Delsarte–Yudin bounds for 93 particles on the sphere S² with the long-range repulsion −√r

N = 93 classical particles lie on the unit sphere in ℝ³, and r is the chord between two. The energy E sums −√r over all 4278 pairs, and E₀ is its minimum.

Bounds are rounded outwards (lower ones down, upper ones up). Gaps come from the printed bounds, and shares of the gap are rounded so that they add up.

With t = x·y = 1 − r²/2, a pair has f(t) = −(2 − 2t)^(1/4). The zonal polynomials of S² are P₁ = t, P₂ = (3t² − 1)/2, P₃ = (5t³ − 3t)/2, P₄ = (35t⁴ − 30t² + 3)/8, P₅ = (63t⁵ − 70t³ + 15t)/8, P₆ = (231t⁶ − 315t⁴ + 105t² − 5)/16, P₇ = (429t⁷ − 693t⁵ + 315t³ − 35t)/16, … By the addition theorem, each structure factor S_k = 1 + (2/93) Σ_pairs P_k(t) is a sum of squares. For h = Σ c_k P_k,
E = 4324.5 c₀ − 46.5 h(1) + Σ_pairs (f − h) + 46.5 Σ_(k≥1) c_k S_k,
so E₀ ≥ 4324.5 c₀ − 46.5 h(1) if h ≤ f and c₁, c₂, … ≥ 0.

Where should h touch f? The uniform moments are ⟨t^j⟩ = 0, 1/3, 0, 1/5, 0, 1/7, 0, 1/9, 0, … If S₁ to S_m vanished, a particle's 92 partners would have Σ t^j = 93⟨t^j⟩ − 1 = −1, 30, −1, 88/5, −1, 86/7, −1, 28/3, −1, … up to j = m. Rule m, the Gauss or Radau quadrature for these sums, puts w partners at each root t of a polynomial. As f's derivatives are nonnegative, its Hermite interpolant there is an h ≤ f. Each has c_k ≥ 0, and proves E₀ ≥ 46.5 Σ w f. The last column is the rule's own 1 + Σ w P_(m+1)(t), which no real configuration can make negative. The table skips some m, and its entries are calculated from the unrounded t and w.
m | polynomial | t (w) | f(t) | lower bound | S_(m+1)
1 | 92t + 1 | −0.011 (92) | −1.192 | −5102 | −45
2 | (t + 1)(91t − 29) | −1 (22.99), 0.319 (69.01) | −1.414, −1.080 | −4979 | −49
3 | 89t² + 2t − 29 | −0.582 (45.97), 0.560 (46.03) | −1.334, −0.9687 | −4924.5 | −34
4 | (t + 1)(145t² − 54t − 29) | −1 (10.21), −0.298 (47.11), 0.671 (34.68) | −1.414, −1.269, −0.9009 | −4905.0 | −36
7 | 2695t⁴ + 140t³ − 2250t² − 60t + 219 | −0.863 (15.96), −0.349 (29.92), 0.322 (29.94), 0.838 (16.19) | −1.389, −1.282, −1.079, −0.7545 | −4883.89 | −24
12 | degree 7 | −1 (1.86), −0.857 (10.88), −0.549 (17.33), −0.137 (20.35), 0.298 (19.37), 0.669 (14.66), 0.910 (7.57) | −1.414, −1.388, −1.327, −1.228, −1.089, −0.9018, −0.6506 | −4878.809 | −17
16 | degree 9 | −1 (1.06), −0.918 (6.35), …, 0.490 (13.4), 0.746 (10.23), 0.922 (6.02) | −1.414, −1.399, …, −1.005, −0.8444, −0.6285 | −4878.4352 | −2.9
17 | degree 9 | −0.977 (2.78), −0.875 (6.69), …, 0.495 (13.15), 0.747 (10.12), 0.922 (6) | −1.410, −1.392, …, −1.003, −0.8433, −0.6282 | −4878.4327 | 11
At m = 18, the rule has a root outside (−1, 1). Rule 17 has S₁₉ = 14, S₂₀ = −10, S₂₁ = −1.7, S₂₂ = 1.2, S₂₃ = −1.5.

For an explicit h of degree 7, round the nodes to −0.9, −0.9, −0.3, −0.3, 0.3, 0.3, 0.8, 0.8 (doubled where h is tangent). Calculated unrounded and shown to 5 decimals, f's divided differences are
order 0: −1.39619, −1.39619, −1.26982, −1.26982, −1.08776, −1.08776, −0.79527, −0.79527
order 1: 0.18371, 0.21062, 0.2442, 0.30344, 0.38848, 0.58497, 0.99409
order 2: 0.04485, 0.05596, 0.09874, 0.14174, 0.39298, 0.81823
order 3: 0.01853, 0.03565, 0.07165, 0.2284, 0.85051
order 4: 0.01427, 0.03, 0.1425, 0.56555
order 5: 0.01311, 0.06618, 0.38459
order 6: 0.03122, 0.1873
order 7: 0.09182
h = −1.39619 + 0.18371(t + 0.9) + 0.04485(t + 0.9)² + 0.01853(t + 0.9)²(t + 0.3) + 0.01427(t + 0.9)²(t + 0.3)² + 0.01311(t + 0.9)²(t + 0.3)²(t − 0.3) + 0.03122(t + 0.9)²(t + 0.3)²(t − 0.3)² + 0.09182(t + 0.9)²(t + 0.3)²(t − 0.3)²(t − 0.8)
= −1.18955 + 0.29709t + 0.11987t² + 0.07033t³ − 0.01456t⁴ − 0.00507t⁵ + 0.12303t⁶ + 0.09182t⁷
= −1.13493 + 0.36772 P₁ + 0.13018 P₂ + 0.06483 P₃ + 0.03502 P₄ + 0.01819 P₅ + 0.00852 P₆ + 0.00342 P₇.
Here f − h = (t + 0.9)²(t + 0.3)²(t − 0.3)²(t − 0.8)² f⁽⁸⁾(ξ)/40320 ≥ 0, h(1) = −0.507 and E₀ ≥ −4884.5.

Rule 17 violates S₂₀ ≥ 0. Linear programs go further, with h ≤ f proved in interval arithmetic.
degree | k > 17 held at S_k ≈ 0 | nearest shells t (w) with w ≥ 0.01, uncertified | lower bound | next S_k ≤ −0.002 (k ≤ 44) | seconds
20 | 20 | 0.496 (13.08), 0.747 (10.1), 0.922 (6) | −4878.4323 | S₂₁ = −12 | 0.06
21 | 20, 21 | 0.499 (12.87), 0.748 (10.06), 0.922 (5.99) | −4878.4317 | S₂₂ = −10 | 0.06
22 | 20, 21, 22 | 0.506 (12.13), 0.749 (9.96), 0.922 (5.98) | −4878.4306 | S₂₃ = −7.1 | 0.07
23 | 20, 21, 22, 23 | 0.525 (9.78), 0.75 (9.8), 0.922 (5.97) | −4878.4295 | S₂₄ = −6.3 | 0.07
44 | 19, 20, 21, 22, 23, 24, 25, 26, 27, 28, 29, 33, 34, 35, 38, 39, 40, 41, 42, 43, 44 | 0.704 (5.35), 0.775 (5.56), 0.923 (5.85) | −4878.4210 | – | 0.1

The best of 1000 numerical descents has, numerically, the point group C2, 47 kinds of site and the Delaunay coordinations 5 (×12), 6 (×81), with t from −1 to 0.935. Its verified energy gives −4878.4210 ≤ E₀ ≤ −4878.3871. Random positions average −4840.00, so the correlation energy (the amount that the upper bound saves) is 38.39. Relative to the correlation energy, the gap is 582% at degree 1, 262% at 2, 120% at 3, 69% at 4, 14% at 7, 1.1% at 12, 0.13% at 16, 0.12% at 17, 0.12% at 20, 0.12% at 21, 0.11% at 22, 0.11% at 23 and 0.088% at 44.

Of the remaining gap of 0.0339, Σ (f − h) supplies 43.5% (all shares are uncertified, and from unrounded values). Here the trial's pairs are assigned to the relaxed optimum's nearest shell in t, for the first 7 of 20:
r | partners, relaxed | partners, trial | share of gap
0.392 | 5.85 | 5.91 | 39.7%
0.672 | 5.56 | 5.42 | 2.7%
0.769 | 5.35 | 5.74 | 0.4%
0.997 | 9.52 | 6.62 | 0.1%
1.058 | 1.06 | 4.24 | under 0.1%
1.121 | 4.02 | 4.19 | under 0.1%
1.276 | 8.22 | 5.55 | under 0.1%
The S_k supply 56.5%, with 24.8% from those that the next table leaves out. Forbidding P_k at degree 44 adds the last column to the relative gap. A 0 means zero within the solvers' tolerance.
k | c_k | relaxed S_k | trial S_k | share of gap | loss
1 | 0.375 | 0 | 0 | 0% | 2300%
2 | 0.141 | 0 | 1.5×10⁻⁶ | under 0.1% | 479%
13 | 0.00117 | 0 | 0.038 | 6.1% | 0.82%
14 | 0.000592 | 0 | 0.071 | 5.8% | 0.41%
15 | 0.000245 | 0 | 0.025 | 0.8% | 0.18%
16 | 6.74×10⁻⁵ | 0 | 0.37 | 3.5% | 0.030%
17 | 0 | 2.2 | 5.1 | 0% | 0
18 | 0 | 13 | 7.0 | 0% | 0
19 | 2.87×10⁻⁵ | 0 | 1.2 | 4.6% | 0.0037%
20 | 6.49×10⁻⁵ | 0 | 0.36 | 3.2% | 0.017%
21 | 9.12×10⁻⁵ | 0 | 0.61 | 7.7% | 0.015%

No slack term can exceed the gap, so a ground state has every r ≥ 0.17 (by interval bounds on the last f − h; the trial's least is 0.360) and S₁ ≤ 0.0339/(46.5c₁) ≤ 0.0020, or |Σx| ≤ 0.44.